# A lower bound for every wave function made of electron pairs in fixed orbitals: 6 electrons in 6 orbitals of CrH(CO)₃⁺

CrH(CO)₃⁺, tetrahedral at the metal. Bond lengths in Å: C3–O4 1.15. We keep 6 electrons in 6 localized RHF/6-31G orbitals, and freeze the other 60. Filled in the mean field: 1 = sp(C3), 2 = π(C3–O4), 3 = π′(C3–O4). Empty: 4 = π*(C3–O4), 5 = π*′(C3–O4), 6 = d(Cr). Only h_pp and the Coulomb and exchange integrals are kept, as no others matter below.

H = Σ h_pq E_pq + ½ Σ (pq|rs) (E_pq E_rs − δ_qr E_ps), where E_pq = a†_p↑ a_q↑ + a†_p↓ a_q↓. It is defined by these rounded integrals, in units of 5 millihartree, with h_pq = h_qp and (pq|rs) = (qp|rs) = (rs|pq). Any others are zero.
h11 = −615, h22 = −665, h33 = −665, h44 = −572, h55 = −574, h66 = −290
(11|11) = 133, (11|22) = 74, (11|33) = 75, (11|44) = 101, (11|55) = 100, (11|66) = 72, (22|22) = 125, (22|33) = 114, (22|44) = 105, (22|55) = 98, (22|66) = 40, (33|33) = 124, (33|44) = 98, (33|55) = 106, (33|66) = 40, (44|44) = 112, (44|55) = 103, (44|66) = 54, (55|55) = 113, (55|66) = 52, (66|66) = 150
(12|12) = 4, (13|13) = 4, (14|14) = 13, (15|15) = 13, (16|16) = 4, (23|23) = 5, (24|24) = 30, (25|25) = 3, (34|34) = 3, (35|35) = 31, (45|45) = 5, (46|46) = 1, (56|56) = 1

Proved bounds are rounded outwards, the gaps between them come from the printed numbers, and a number after “at most” is rounded up. Means, estimates and other approximate numbers below are rounded one at a time, so a list of them can miss its exact total in the last digit, and one that shows as zero may just be small.

Let E be the lowest energy of 6 electrons among states in which each of these orbitals is either empty or doubly occupied (seniority zero). They include perfect pairing, the antisymmetrized geminal power and pair coupled cluster in these orbitals, so a lower bound on E limits the expectation value of H in any of those wave functions.

## Pairs as hard-core bosons

Let b_p = a_p↓ a_p↑ and N_p = b_p†b_p, which is 0 or 1. The b of different orbitals commute, and b_p b_p† = 1 − N_p. On these states
H = Σ_p (2 h_pp + (pp|pp)) N_p + Σ_{p<q} (4 (pp|qq) − 2 K_pq) N_p N_q + Σ_{p<q} K_pq (b_p†b_q + b_q†b_p),
with K_pq = (pq|pq). Count departures from the mean-field state Φ by x_i = 1 − N_i for its filled orbitals and x_a = N_a for its empty ones. Then the first two sums are
D = −2482 + 517 x1 + 471 x2 + 468 x3 + 92 x4 + 87 x5 + 170 x6 + 288 x1x2 + 292 x1x3 − 378 x1x4 − 374 x1x5 − 280 x1x6 + 446 x2x3 − 360 x2x4 − 386 x2x5 − 160 x2x6 − 386 x3x4 − 362 x3x5 − 160 x3x6 + 402 x4x5 + 214 x4x6 + 206 x5x6

## A trial state

Moving a pair from i to a raises D by some Δ. If that were the only excitation, it would have the amplitude −t, with t = K/(Δ/2 + √(Δ²/4 + K²)), and would lower the energy by K t. These are the main ones.

| i → a | K | Δ | t | K t |
| --- | --- | --- | --- | --- |
| 1 → 4 | 13 | 231 | 0.056 | 0.73 |
| 1 → 5 | 13 | 230 | 0.056 | 0.73 |
| 1 → 6 | 4 | 407 | 0.010 | 0.04 |
| 2 → 4 | 30 | 203 | 0.1447 | 4.34 |
| 2 → 5 | 3 | 172 | 0.017 | 0.05 |
| 3 → 4 | 3 | 174 | 0.017 | 0.05 |
| 3 → 5 | 31 | 193 | 0.1567 | 4.86 |

Tuning the amplitudes numerically for the lowest energy gives
ψ = exp(−0.05 b4†b1 − 0.05 b5†b1 − 0.01 b6†b1 − 0.14 b4†b2 − 0.01 b5†b2 − 0.01 b4†b3 − 0.15 b5†b3) Φ.
Summing exactly over its 16 configurations gives ⟨x⟩ ≈ (0.005, 0.019, 0.022, 0.022, 0.024, 0.000). D has the mean −2472.64 and the hops −19.83, both rounded up, so E ≤ −2492.47.

## A nearly linear bound on D

The squares will need a positive multiple of each x, so first get rid of most of D's products. They are large, but they are nearly those of the square of the total charge. With y_i = −x_i and y_a = x_a, the sum Σ y is zero, so we may subtract (Σ λ_p y_p)(Σ y). That takes λ_p + λ_q from the coefficient of each y_p y_q, and λ_p from that of x_p, as x² = x. If every y_p y_q had the same coefficient, taking each λ to be half of it would remove them all. In general we tune the λ numerically for the best final bound, together with the bounds on the products that remain. That tuning allows the square of any combination of the b, or of the b†, and not only the simpler squares in the next section. Tuning the λ, with general squares and nothing rounded, reaches a lower bound of about −2493.16 (computed, not proved). With
λ = (105, 183, 187, 199, 203, 3),
D = −2482 + 412 x1 + 288 x2 + 281 x3 − 107 x4 − 116 x5 + 167 x6 − 74 x1x4 − 66 x1x5 − 172 x1x6 + 76 x2x3 + 22 x2x4 + 26 x2x6 + 28 x3x5 + 30 x3x6 + 12 x4x6
Keep each positive product k_ia x_i x_a whose filled and empty orbitals are joined by a hop, and drop the other positive products. Bound each negative one by its own x, using x_p (1 − x_q) ≥ 0:
−74 x1x4 ≥ −74 x1, −66 x1x5 ≥ −66 x1, −172 x1x6 ≥ −172 x6
That leaves
D ≥ −2482 + 272 x1 + 288 x2 + 281 x3 − 107 x4 − 116 x5 − 5 x6 + 22 x2x4 + 28 x3x5

## Squares that vanish to first order

To first order in its amplitudes, a state like ψ is annihilated by B_i = b_i† + Σ_a t_ia b_a† and by B_a = b_a + Σ_i t_ia b_i. Subtract Σ z_p B_p†B_p from H. Subtract the square of b_i†b_a + t_ia too, with the weight k_ia, which uses up a kept product and costs k_ia t_ia². That removes the hop between i and a exactly if t_ia = K_ia/(z_i + z_a + k_ia). The squares of the B also contain z_p x_p + r_p (1 − x_p), where r_p = Σ_q z_q t_pq², which we round up, and the r are what lowers the bound. A hop c between two filled or two empty orbitals becomes a square when |c| (x_p + x_q) is added, so that is taken from the x too. The z should be as large as all this allows. Subtracting μ Σ y trades the filled orbitals' coefficients against the empty ones'. The numerically tuned value μ = −193 leaves room for
z = (74.5, 89.6, 82.7, 83.7, 74.9, 186.1)
B1 = b1† + (13/158.2) b4† + (13/149.4) b5† + (4/260.6) b6†
B2 = b2† + (30/195.3) b4† + (3/164.5) b5†
B3 = b3† + (3/166.4) b4† + (31/185.6) b5†
B4 = b4 + (13/158.2) b1 + (30/195.3) b2 + (3/166.4) b3
B5 = b5 + (13/149.4) b1 + (3/164.5) b2 + (31/185.6) b3
B6 = b6 + (4/260.6) b1

The squares' cross terms also change the hops between two filled or two empty orbitals, to c = K_pq − Σ_s z_s t_ps t_qs. The table below adds up their unrounded sizes for each orbital, and rounds up. The c are about
2.82 for 1–2, 2.79 for 1–3, 4.54 for 2–3, 3.97 for 4–5, 0.91 for 4–6, 0.90 for 5–6

| orbital | coefficient of x, with μ | z | r | sizes of its leftover hops | what is left |
| --- | --- | --- | --- | --- | --- |
| 1 | 79 | 74.5 | 1.177 | 5.62 | 0.057 |
| 2 | 95 | 89.6 | 2 | 7.37 | 0.03 |
| 3 | 88 | 82.7 | 2.117 | 7.33 | 0.087 |
| 4 | 86 | 83.7 | 2.645 | 4.88 | 0.065 |
| 5 | 77 | 74.9 | 2.902 | 4.87 | 0.132 |
| 6 | 188 | 186.1 | 0.018 | 1.81 | 0.108 |

No leftover is negative. The terms k t² add up to at most 1.301. Hence E ≥ −2482 − 1.177 − 2 − 2.117 − 2.645 − 2.902 − 0.018 − 1.301 = −2494.16.

The lower bound is at most 1.69 below the upper bound. Evaluating each nonnegative part in ψ shows where that slack lies.

| part | slack |
| --- | --- |
| the squares for the filled orbitals | 0.24 |
| the squares for the empty orbitals | 0.30 |
| the squares for the leftover hops | 0.71 |
| the squares of the b_i†b_a + t | 0.04 |
| the products that were dropped or bounded | 0.38 |
| the leftover terms in x, and rounding | 0.01 |
| rounding of the total and of the rows above | 0.01 |

## Putting the other hops to work

A hop K between two filled or two empty orbitals was paid for by the plain square of b_p + b_q or its adjoint, which doesn't vanish on ψ. Use the square of B_p + B_q instead. It pays for part of the main hops as well, and should win back up to about K Σ_s (t_ps + t_qs)².

| hop | K | estimated gain |
| --- | --- | --- |
| 1–2 | 4 | 0.27 |
| 1–3 | 4 | 0.30 |
| 2–3 | 5 | 0.32 |
| 4–5 | 5 | 0.46 |
| 4–6 | 1 | 0.03 |
| 5–6 | 1 | 0.04 |

Do this for 1–2, 1–3, 2–3, 4–5, 4–6 and 5–6. So subtract Σ Z_pq B_p†B_q, where the matrix Z has z on its diagonal and these K off it, and is positive definite. The amplitudes must now solve Σ_j Z_ij t_ja + Σ_b t_ib Z_ba + k_ia t_ia = K_ia, and r_p = Σ t_pq Z_qs t_sp. With μ = −193, take
z = (77.9, 95.5, 88.5, 87.5, 78.8, 187.8)
B1 = b1† + 0.0725 b4† + 0.0764 b5† + 0.0145 b6†
B2 = b2† + 0.1446 b4† + 0.0068 b5† − 0.0007 b6†
B3 = b3† + 0.0068 b4† + 0.1568 b5† − 0.0008 b6†
B4 = b4 + 0.0725 b1 + 0.1446 b2 + 0.0068 b3
B5 = b5 + 0.0764 b1 + 0.0068 b2 + 0.1568 b3
B6 = b6 + 0.0145 b1 − 0.0007 b2 − 0.0008 b3

The squares' cross terms also change the hops between two filled or two empty orbitals, to c = K_pq − Z_pq − Σ t_ps Z_su t_uq. The table below adds up their unrounded sizes for each orbital, and rounds up. The c are about
−1.02 for 1–2, −1.05 for 1–3, −0.28 for 2–3, −0.83 for 4–5, −0.08 for 4–6, −0.08 for 5–6

| orbital | coefficient of x, with μ | z | r | sizes of its leftover hops | what is left |
| --- | --- | --- | --- | --- | --- |
| 1 | 79 | 77.9 | 1.02 | 2.07 | 0.05 |
| 2 | 95 | 95.5 | 1.843 | 1.3 | 0.043 |
| 3 | 88 | 88.5 | 1.952 | 1.34 | 0.112 |
| 4 | 86 | 87.5 | 2.509 | 0.91 | 0.099 |
| 5 | 77 | 78.8 | 2.746 | 0.92 | 0.026 |
| 6 | 188 | 187.8 | 0.017 | 0.17 | 0.047 |

No leftover is negative. Rounding the amplitudes leaves hops between filled and empty orbitals whose sizes add up to at most 0.039. The terms k t² add up to at most 1.149. Hence E ≥ −2482 − 1.02 − 1.843 − 1.952 − 2.509 − 2.746 − 0.017 − 0.039 − 1.149 = −2493.275.

The lower bound is at most 0.81 below the upper bound. Evaluating each nonnegative part in ψ shows where that slack lies.

| part | slack |
| --- | --- |
| the squares for the filled orbitals | 0.11 |
| the squares for the empty orbitals | 0.17 |
| the squares for the leftover hops | 0.07 |
| the squares of the b_i†b_a + t | 0.03 |
| the products that were dropped or bounded | 0.38 |
| the leftover terms in x, and rounding | 0.05 |

## Testing a natural-orbital functional

Piris's functional PNOF7 prescribes the means of x_p x_q and b_p†b_q directly, without a wave function. Pair the orbitals as 2–4 and 3–5, and let φ_p = √(⟨x_p⟩(1 − ⟨x_p⟩)). The two orbitals of a pair are excited together, with ⟨b_i†b_a⟩ = −φ_i. Orbitals of different pairs are excited independently, and yet have ⟨b_p†b_q⟩ = −φ_p φ_q. With ⟨x⟩ = 0.024 and 0.027 for the pairs, which is near its minimum, and 0 for any other orbital, its energy is about −2491.89. That is above the proved bound, so this test doesn't rule these means out. We paired only orbitals whose t in the first table is over 0.05, and more pairs could lower that energy.

## Result

So, rounding outwards, −2493.28 ≤ E ≤ −2492.47 is proved for this Hamiltonian. The window is 0.81 wide (about 4.1 millihartree), against the 10.47 by which the upper bound lies below the mean-field determinant. Diagonalizing in floating point gives E ≈ −2492.49, which isn't part of the proof.

# The same method for 8 electrons in 6 orbitals of Cr(CN)H₅²⁻ with its C–N bond stretched to 1.60 Å

Cr(CN)H₅²⁻, octahedral at the metal, with its C–N bond stretched from 1.17 to 1.60 Å. Its heavy atoms lie along z. Bond lengths in Å: Cr–H5, Cr–H6, Cr–H7, Cr–H8 1.65. We keep 8 electrons in 6 delocalized RHF/def2-SVP orbitals, named by their main parts, and freeze the other 36. Filled in the mean field: 1 = σ(Cr–H5) + σ(Cr–H6) + σ(Cr–H7) + σ(Cr–H8), 2 = σ(Cr–H5) + σ(Cr–H6) − σ(Cr–H7) − σ(Cr–H8), 3 = σ(Cr–H5) − σ(Cr–H6) − σ(Cr–H7) + σ(Cr–H8), 4 = σ(Cr–H5) − σ(Cr–H6) + σ(Cr–H7) − σ(Cr–H8). Empty: 5 = dxz(Cr), 6 = dxy(Cr) − s(H5) − s(H6) + s(H7) + s(H8). Only h_pp and the Coulomb and exchange integrals are kept, as no others matter below.

H = Σ h_pq E_pq + ½ Σ (pq|rs) (E_pq E_rs − δ_qr E_ps), where E_pq = a†_p↑ a_q↑ + a†_p↓ a_q↓. It is defined by these rounded integrals, in units of 10 millihartree, with h_pq = h_qp and (pq|rs) = (qp|rs) = (rs|pq). Any others are zero.
h11 = −215, h22 = −233, h33 = −190, h44 = −189, h55 = −241, h66 = −198
(11|11) = 32, (11|22) = 35, (11|33) = 30, (11|44) = 30, (11|55) = 37, (11|66) = 35, (22|22) = 43, (22|33) = 31, (22|44) = 31, (22|55) = 50, (22|66) = 44, (33|33) = 29, (33|44) = 29, (33|55) = 30, (33|66) = 31, (44|44) = 29, (44|55) = 30, (44|66) = 31, (55|55) = 74, (55|66) = 52, (66|66) = 47
(12|12) = 5, (13|13) = 10, (14|14) = 9, (15|15) = 1, (16|16) = 3, (23|23) = 6, (24|24) = 6, (25|25) = 2, (26|26) = 13, (34|34) = 6, (35|35) = 1, (36|36) = 5, (46|46) = 5, (56|56) = 2

Let E be the lowest energy of 8 electrons among states in which each of these orbitals is either empty or doubly occupied (seniority zero).

## Pairs as hard-core bosons

On these states
H = Σ_p (2 h_pp + (pp|pp)) N_p + Σ_{p<q} (4 (pp|qq) − 2 K_pq) N_p N_q + Σ_{p<q} K_pq (b_p†b_q + b_q†b_p),
with K_pq = (pq|pq). Count departures from the mean-field state Φ by x_i = 1 − N_i for its filled orbitals and x_a = N_a for its empty ones. Then the first two sums are
D = −861 + 66 x1 + 69 x2 + 35 x3 + 31 x4 + 172 x5 + 163 x6 + 130 x1x2 + 100 x1x3 + 102 x1x4 − 146 x1x5 − 134 x1x6 + 112 x2x3 + 112 x2x4 − 196 x2x5 − 150 x2x6 + 104 x3x4 − 118 x3x5 − 114 x3x6 − 120 x4x5 − 114 x4x6 + 204 x5x6

## A trial state

| i → a | K | Δ | t | K t |
| --- | --- | --- | --- | --- |
| 1 → 5 | 1 | 92 | 0.011 | 0.01 |
| 1 → 6 | 3 | 95 | 0.0315 | 0.09 |
| 2 → 5 | 2 | 45 | 0.044 | 0.09 |
| 2 → 6 | 13 | 82 | 0.1547 | 2.01 |
| 3 → 5 | 1 | 89 | 0.011 | 0.01 |
| 3 → 6 | 5 | 84 | 0.059 | 0.30 |
| 4 → 6 | 5 | 80 | 0.062 | 0.31 |

Tuning the amplitudes numerically for the lowest energy gives
ψ = exp(−0.01 b5†b1 − 0.01 b6†b1 − 0.03 b5†b2 − 0.15 b6†b2 − 0.01 b5†b3 − 0.04 b6†b3 − 0.05 b6†b4) Φ.
Summing exactly over its 14 configurations gives ⟨x⟩ ≈ (0.000, 0.023, 0.002, 0.002, 0.001, 0.026). D has the mean −858.81095 and the hops −4.64905, both rounded up, so E ≤ −863.46.

## A nearly linear bound on D

With y_i = −x_i and y_a = x_a, the sum Σ y is zero, so we may subtract (Σ λ_p y_p)(Σ y). Tuning the λ, with general squares and nothing rounded, reaches a lower bound of about −863.50 (computed, not proved). With
λ = (55, 75, 35, 35, 121, 79),
D = −861 + 11 x1 − 6 x2 − 4 x4 + 51 x5 + 84 x6 + 10 x1x3 + 12 x1x4 + 30 x1x5 + 2 x2x3 + 2 x2x4 + 4 x2x6 + 34 x3x4 + 38 x3x5 + 36 x4x5 + 4 x5x6
Keep each positive product k_ia x_i x_a whose filled and empty orbitals are joined by a hop, and drop the other positive products.
That leaves
D ≥ −861 + 11 x1 − 6 x2 − 4 x4 + 51 x5 + 84 x6 + 30 x1x5 + 4 x2x6 + 38 x3x5

## Squares that vanish to first order

Subtract Σ z_p B_p†B_p from H. Subtract the square of b_i†b_a + t_ia too, with the weight k_ia, which uses up a kept product and costs k_ia t_ia². That removes the hop between i and a exactly if t_ia = K_ia/(z_i + z_a + k_ia). The numerically tuned value μ = 36 leaves room for
z = (23.7, 16.6, 15.4, 12.5, 13.2, 47)
B1 = b1† + (1/66.9) b5† + (3/70.7) b6†
B2 = b2† + (2/29.8) b5† + (13/67.6) b6†
B3 = b3† + (1/66.6) b5† + (5/62.4) b6†
B4 = b4† + (5/59.5) b6†
B5 = b5 + (1/66.9) b1 + (2/29.8) b2 + (1/66.6) b3
B6 = b6 + (3/70.7) b1 + (13/67.6) b2 + (5/62.4) b3 + (5/59.5) b4

The squares' cross terms also change the hops between two filled or two empty orbitals, to c = K_pq − Σ_s z_s t_ps t_qs. The table below adds up their unrounded sizes for each orbital, and rounds up. The c are about
4.60 for 1–2, 9.84 for 1–3, 8.83 for 1–4, 5.26 for 2–3, 5.24 for 2–4, 5.68 for 3–4, 1.75 for 5–6

| orbital | coefficient of x, with μ | z | r | sizes of its leftover hops | what is left |
| --- | --- | --- | --- | --- | --- |
| 1 | 47 | 23.7 | 0.088 | 23.28 | 0.108 |
| 2 | 30 | 16.6 | 1.798 | 15.11 | 0.088 |
| 3 | 36 | 15.4 | 0.305 | 20.79 | 0.115 |
| 4 | 32 | 12.5 | 0.332 | 19.76 | 0.072 |
| 5 | 15 | 13.2 | 0.084 | 1.76 | 0.124 |
| 6 | 48 | 47 | 0.844 | 1.76 | 0.084 |

No leftover is negative. The terms k t² add up to at most 0.164. Hence E ≥ −861 − 0.088 − 1.798 − 0.305 − 0.332 − 0.084 − 0.844 − 0.164 = −864.615.

The lower bound is at most 1.16 below the upper bound.

| part | slack |
| --- | --- |
| the squares for the filled orbitals | 0.12 |
| the squares for the empty orbitals | 0.32 |
| the squares for the leftover hops | 0.69 |
| the squares of the b_i†b_a + t | 0.01 |
| the products that were dropped or bounded | 0.00 |
| the leftover terms in x, and rounding | 0.01 |
| rounding of the total and of the rows above | 0.01 |

## Putting the other hops to work

A hop K between two filled or two empty orbitals was paid for by the plain square of b_p + b_q or its adjoint, which doesn't vanish on ψ. Use the square of B_p + B_q instead.

| hop | K | estimated gain |
| --- | --- | --- |
| 1–2 | 5 | 0.31 |
| 1–3 | 10 | 0.16 |
| 1–4 | 9 | 0.15 |
| 2–3 | 6 | 0.49 |
| 2–4 | 6 | 0.49 |
| 3–4 | 6 | 0.16 |
| 5–6 | 2 | 0.17 |

Do this for 1–2, 1–3, 1–4, 2–3, 2–4, 3–4 and 5–6. So subtract Σ Z_pq B_p†B_q, where the matrix Z has z on its diagonal and these K off it, and is positive definite. The amplitudes must now solve Σ_j Z_ij t_ja + Σ_b t_ib Z_ba + k_ia t_ia = K_ia, and r_p = Σ t_pq Z_qs t_sp. With μ = 28, take
z = (38.7, 22.3, 27.5, 23.5, 22.8, 56.6)
B1 = b1† + 0.0087 b5† + 0.0145 b6†
B2 = b2† + 0.0371 b5† + 0.1485 b6†
B3 = b3† + 0.0075 b5† + 0.0436 b6†
B4 = b4† − 0.0095 b5† + 0.0466 b6†
B5 = b5 + 0.0087 b1 + 0.0371 b2 + 0.0075 b3 − 0.0095 b4
B6 = b6 + 0.0145 b1 + 0.1485 b2 + 0.0436 b3 + 0.0466 b4

The squares' cross terms also change the hops between two filled or two empty orbitals, to c = K_pq − Z_pq − Σ t_ps Z_su t_uq. The table below adds up their unrounded sizes for each orbital, and rounds up. The c are about
−0.13 for 1–2, −0.04 for 1–3, −0.04 for 1–4, −0.38 for 2–3, −0.38 for 2–4, −0.11 for 3–4, −0.16 for 5–6

| orbital | coefficient of x, with μ | z | r | sizes of its leftover hops | what is left |
| --- | --- | --- | --- | --- | --- |
| 1 | 39 | 38.7 | 0.015 | 0.21 | 0.105 |
| 2 | 22 | 22.3 | 1.302 | 0.9 | 0.102 |
| 3 | 28 | 27.5 | 0.111 | 0.53 | 0.081 |
| 4 | 24 | 23.5 | 0.124 | 0.54 | 0.084 |
| 5 | 23 | 22.8 | 0.039 | 0.17 | 0.069 |
| 6 | 56 | 56.6 | 0.835 | 0.17 | 0.065 |

No leftover is negative. Rounding the amplitudes leaves hops between filled and empty orbitals whose sizes add up to at most 0.015. The terms k t² add up to at most 0.093. Hence E ≥ −861 − 0.015 − 1.302 − 0.111 − 0.124 − 0.039 − 0.835 − 0.015 − 0.093 = −863.534.

The lower bound is at most 0.08 below the upper bound.

| part | slack |
| --- | --- |
| the squares for the filled orbitals | 0.01 |
| the squares for the empty orbitals | 0.03 |
| the squares for the leftover hops | 0.01 |
| the squares of the b_i†b_a + t | 0.00 |
| the products that were dropped or bounded | 0.00 |
| the leftover terms in x, and rounding | 0.02 |
| rounding of the total and of the rows above | 0.01 |

## Result

So, rounding outwards, −863.54 ≤ E ≤ −863.46 is proved for this Hamiltonian. The window is 0.08 wide (about 0.80 millihartree), against the 2.46 by which the upper bound lies below the mean-field determinant. Diagonalizing in floating point gives E ≈ −863.47, which isn't part of the proof.

# The same method for 8 electrons in 6 orbitals of Cr(CN)H₅²⁻ with its C–N bond stretched to 2.80 Å

Cr(CN)H₅²⁻, octahedral at the metal, with its C–N bond stretched from 1.17 to 2.80 Å. Its heavy atoms lie along z. Bond lengths in Å: Cr–H5, Cr–H6, Cr–H7, Cr–H8 1.65. We keep 8 electrons in 6 delocalized RHF/def2-SVP orbitals, named by their main parts, and freeze the other 36. Filled in the mean field: 1 = σ(Cr–H5) + σ(Cr–H6) + σ(Cr–H7) + σ(Cr–H8), 2 = σ(Cr–H5) + σ(Cr–H6) − σ(Cr–H7) − σ(Cr–H8), 3 = σ(Cr–H5) − σ(Cr–H6) + σ(Cr–H7) − σ(Cr–H8), 4 = σ(Cr–H5) − σ(Cr–H6) − σ(Cr–H7) + σ(Cr–H8). Empty: 5 = dxz(Cr), 6 = dxy(Cr) − s(H5) − s(H6) + s(H7) + s(H8). Only h_pp and the Coulomb and exchange integrals are kept, as no others matter below.

H = Σ h_pq E_pq + ½ Σ (pq|rs) (E_pq E_rs − δ_qr E_ps), where E_pq = a†_p↑ a_q↑ + a†_p↓ a_q↓. It is defined by these rounded integrals, in units of 10 millihartree, with h_pq = h_qp and (pq|rs) = (qp|rs) = (rs|pq). Any others are zero.
h11 = −216, h22 = −235, h33 = −191, h44 = −191, h55 = −236, h66 = −199
(11|11) = 32, (11|22) = 35, (11|33) = 30, (11|44) = 30, (11|55) = 36, (11|66) = 35, (22|22) = 44, (22|33) = 31, (22|44) = 32, (22|55) = 48, (22|66) = 44, (33|33) = 29, (33|44) = 29, (33|55) = 29, (33|66) = 31, (44|44) = 30, (44|55) = 30, (44|66) = 31, (55|55) = 69, (55|66) = 50, (66|66) = 46
(12|12) = 5, (13|13) = 9, (14|14) = 10, (15|15) = 1, (16|16) = 3, (23|23) = 6, (24|24) = 6, (25|25) = 2, (26|26) = 13, (34|34) = 6, (36|36) = 5, (45|45) = 1, (46|46) = 5, (56|56) = 2

Let E be the lowest energy of 8 electrons among states in which each of these orbitals is either empty or doubly occupied (seniority zero).

## Pairs as hard-core bosons

On these states
H = Σ_p (2 h_pp + (pp|pp)) N_p + Σ_{p<q} (4 (pp|qq) − 2 K_pq) N_p N_q + Σ_{p<q} K_pq (b_p†b_q + b_q†b_p),
with K_pq = (pq|pq). Count departures from the mean-field state Φ by x_i = 1 − N_i for its filled orbitals and x_a = N_a for its empty ones. Then the first two sums are
D = −867 + 68 x1 + 68 x2 + 35 x3 + 32 x4 + 161 x5 + 160 x6 + 130 x1x2 + 102 x1x3 + 100 x1x4 − 142 x1x5 − 134 x1x6 + 112 x2x3 + 116 x2x4 − 188 x2x5 − 150 x2x6 + 104 x3x4 − 116 x3x5 − 114 x3x6 − 118 x4x5 − 114 x4x6 + 196 x5x6

## A trial state

| i → a | K | Δ | t | K t |
| --- | --- | --- | --- | --- |
| 1 → 5 | 1 | 87 | 0.011 | 0.01 |
| 1 → 6 | 3 | 94 | 0.032 | 0.10 |
| 2 → 5 | 2 | 41 | 0.049 | 0.10 |
| 2 → 6 | 13 | 78 | 0.162 | 2.11 |
| 3 → 6 | 5 | 81 | 0.061 | 0.31 |
| 4 → 5 | 1 | 75 | 0.013 | 0.01 |
| 4 → 6 | 5 | 78 | 0.064 | 0.32 |

Tuning the amplitudes numerically for the lowest energy gives
ψ = exp(−0.01 b5†b1 − 0.01 b6†b1 − 0.04 b5†b2 − 0.15 b6†b2 − 0.04 b6†b3 − 0.01 b5†b4 − 0.05 b6†b4) Φ.
Summing exactly over its 14 configurations gives ⟨x⟩ ≈ (0.000, 0.023, 0.002, 0.003, 0.002, 0.026). D has the mean −864.886 and the hops −4.677, both rounded up, so E ≤ −869.56.

## A nearly linear bound on D

With y_i = −x_i and y_a = x_a, the sum Σ y is zero, so we may subtract (Σ λ_p y_p)(Σ y). Tuning the λ, with general squares and nothing rounded, reaches a lower bound of about −869.60 (computed, not proved). With
λ = (56, 74, 36, 36, 114, 78),
D = −867 + 12 x1 − 6 x2 − x3 − 4 x4 + 47 x5 + 82 x6 + 10 x1x3 + 8 x1x4 + 28 x1x5 + 2 x2x3 + 6 x2x4 + 2 x2x6 + 32 x3x4 + 34 x3x5 + 32 x4x5 + 4 x5x6
Keep each positive product k_ia x_i x_a whose filled and empty orbitals are joined by a hop, and drop the other positive products.
That leaves
D ≥ −867 + 12 x1 − 6 x2 − x3 − 4 x4 + 47 x5 + 82 x6 + 28 x1x5 + 2 x2x6 + 32 x4x5

## Squares that vanish to first order

Subtract Σ z_p B_p†B_p from H. Subtract the square of b_i†b_a + t_ia too, with the weight k_ia, which uses up a kept product and costs k_ia t_ia². That removes the hop between i and a exactly if t_ia = K_ia/(z_i + z_a + k_ia). The numerically tuned value μ = 35 leaves room for
z = (23.8, 15.9, 14.5, 10.6, 10.3, 46.1)
B1 = b1† + (1/62.1) b5† + (3/69.9) b6†
B2 = b2† + (2/26.2) b5† + (13/64) b6†
B3 = b3† + (5/60.6) b6†
B4 = b4† + (1/52.9) b5† + (5/56.7) b6†
B5 = b5 + (1/62.1) b1 + (2/26.2) b2 + (1/52.9) b4
B6 = b6 + (3/69.9) b1 + (13/64) b2 + (5/60.6) b3 + (5/56.7) b4

The squares' cross terms also change the hops between two filled or two empty orbitals, to c = K_pq − Σ_s z_s t_ps t_qs. The table below adds up their unrounded sizes for each orbital, and rounds up. The c are about
4.59 for 1–2, 8.84 for 1–3, 9.82 for 1–4, 5.23 for 2–3, 5.16 for 2–4, 5.66 for 3–4, 1.72 for 5–6

| orbital | coefficient of x, with μ | z | r | sizes of its leftover hops | what is left |
| --- | --- | --- | --- | --- | --- |
| 1 | 47 | 23.8 | 0.088 | 23.25 | 0.038 |
| 2 | 29 | 15.9 | 1.963 | 14.98 | 0.083 |
| 3 | 34 | 14.5 | 0.314 | 19.73 | 0.084 |
| 4 | 31 | 10.6 | 0.363 | 20.65 | 0.113 |
| 5 | 12 | 10.3 | 0.103 | 1.72 | 0.083 |
| 6 | 47 | 46.1 | 0.882 | 1.72 | 0.062 |

No leftover is negative. The terms k t² add up to at most 0.102. Hence E ≥ −867 − 0.088 − 1.963 − 0.314 − 0.363 − 0.103 − 0.882 − 0.102 = −870.815.

The lower bound is at most 1.26 below the upper bound.

| part | slack |
| --- | --- |
| the squares for the filled orbitals | 0.14 |
| the squares for the empty orbitals | 0.39 |
| the squares for the leftover hops | 0.71 |
| the squares of the b_i†b_a + t | 0.01 |
| the products that were dropped or bounded | 0.00 |
| the leftover terms in x, and rounding | 0.01 |

## Putting the other hops to work

A hop K between two filled or two empty orbitals was paid for by the plain square of b_p + b_q or its adjoint, which doesn't vanish on ψ. Use the square of B_p + B_q instead.

| hop | K | estimated gain |
| --- | --- | --- |
| 1–2 | 5 | 0.35 |
| 1–3 | 9 | 0.14 |
| 1–4 | 10 | 0.18 |
| 2–3 | 6 | 0.52 |
| 2–4 | 6 | 0.56 |
| 3–4 | 6 | 0.18 |
| 5–6 | 2 | 0.20 |

Do this for 1–2, 1–3, 1–4, 2–3, 2–4, 3–4 and 5–6. So subtract Σ Z_pq B_p†B_q, where the matrix Z has z on its diagonal and these K off it, and is positive definite. The amplitudes must now solve Σ_j Z_ij t_ja + Σ_b t_ib Z_ba + k_ia t_ia = K_ia, and r_p = Σ t_pq Z_qs t_sp. With μ = 26, take
z = (37.7, 20.4, 24.5, 21.5, 20.8, 56.6)
B1 = b1† + 0.009 b5† + 0.0141 b6†
B2 = b2† + 0.0401 b5† + 0.1557 b6†
B3 = b3† − 0.0102 b5† + 0.0454 b6†
B4 = b4† + 0.0086 b5† + 0.0465 b6†
B5 = b5 + 0.009 b1 + 0.0401 b2 − 0.0102 b3 + 0.0086 b4
B6 = b6 + 0.0141 b1 + 0.1557 b2 + 0.0454 b3 + 0.0465 b4

The squares' cross terms also change the hops between two filled or two empty orbitals, to c = K_pq − Z_pq − Σ t_ps Z_su t_uq. The table below adds up their unrounded sizes for each orbital, and rounds up. The c are about
−0.14 for 1–2, −0.03 for 1–3, −0.04 for 1–4, −0.39 for 2–3, −0.42 for 2–4, −0.12 for 3–4, −0.17 for 5–6

| orbital | coefficient of x, with μ | z | r | sizes of its leftover hops | what is left |
| --- | --- | --- | --- | --- | --- |
| 1 | 38 | 37.7 | 0.014 | 0.22 | 0.094 |
| 2 | 20 | 20.4 | 1.431 | 0.96 | 0.071 |
| 3 | 25 | 24.5 | 0.117 | 0.55 | 0.067 |
| 4 | 22 | 21.5 | 0.126 | 0.59 | 0.036 |
| 5 | 21 | 20.8 | 0.042 | 0.17 | 0.072 |
| 6 | 56 | 56.6 | 0.843 | 0.17 | 0.073 |

No leftover is negative. Rounding the amplitudes leaves hops between filled and empty orbitals whose sizes add up to at most 0.014. The terms k t² add up to at most 0.054. Hence E ≥ −867 − 0.014 − 1.431 − 0.117 − 0.126 − 0.042 − 0.843 − 0.014 − 0.054 = −869.641.

The lower bound is at most 0.09 below the upper bound.

| part | slack |
| --- | --- |
| the squares for the filled orbitals | 0.01 |
| the squares for the empty orbitals | 0.03 |
| the squares for the leftover hops | 0.02 |
| the squares of the b_i†b_a + t | 0.00 |
| the products that were dropped or bounded | 0.00 |
| the leftover terms in x, and rounding | 0.02 |
| rounding of the total and of the rows above | 0.01 |

## Result

So, rounding outwards, −869.65 ≤ E ≤ −869.56 is proved for this Hamiltonian. The window is 0.09 wide (about 0.90 millihartree), against the 2.56 by which the upper bound lies below the mean-field determinant. Diagonalizing in floating point gives E ≈ −869.57, which isn't part of the proof.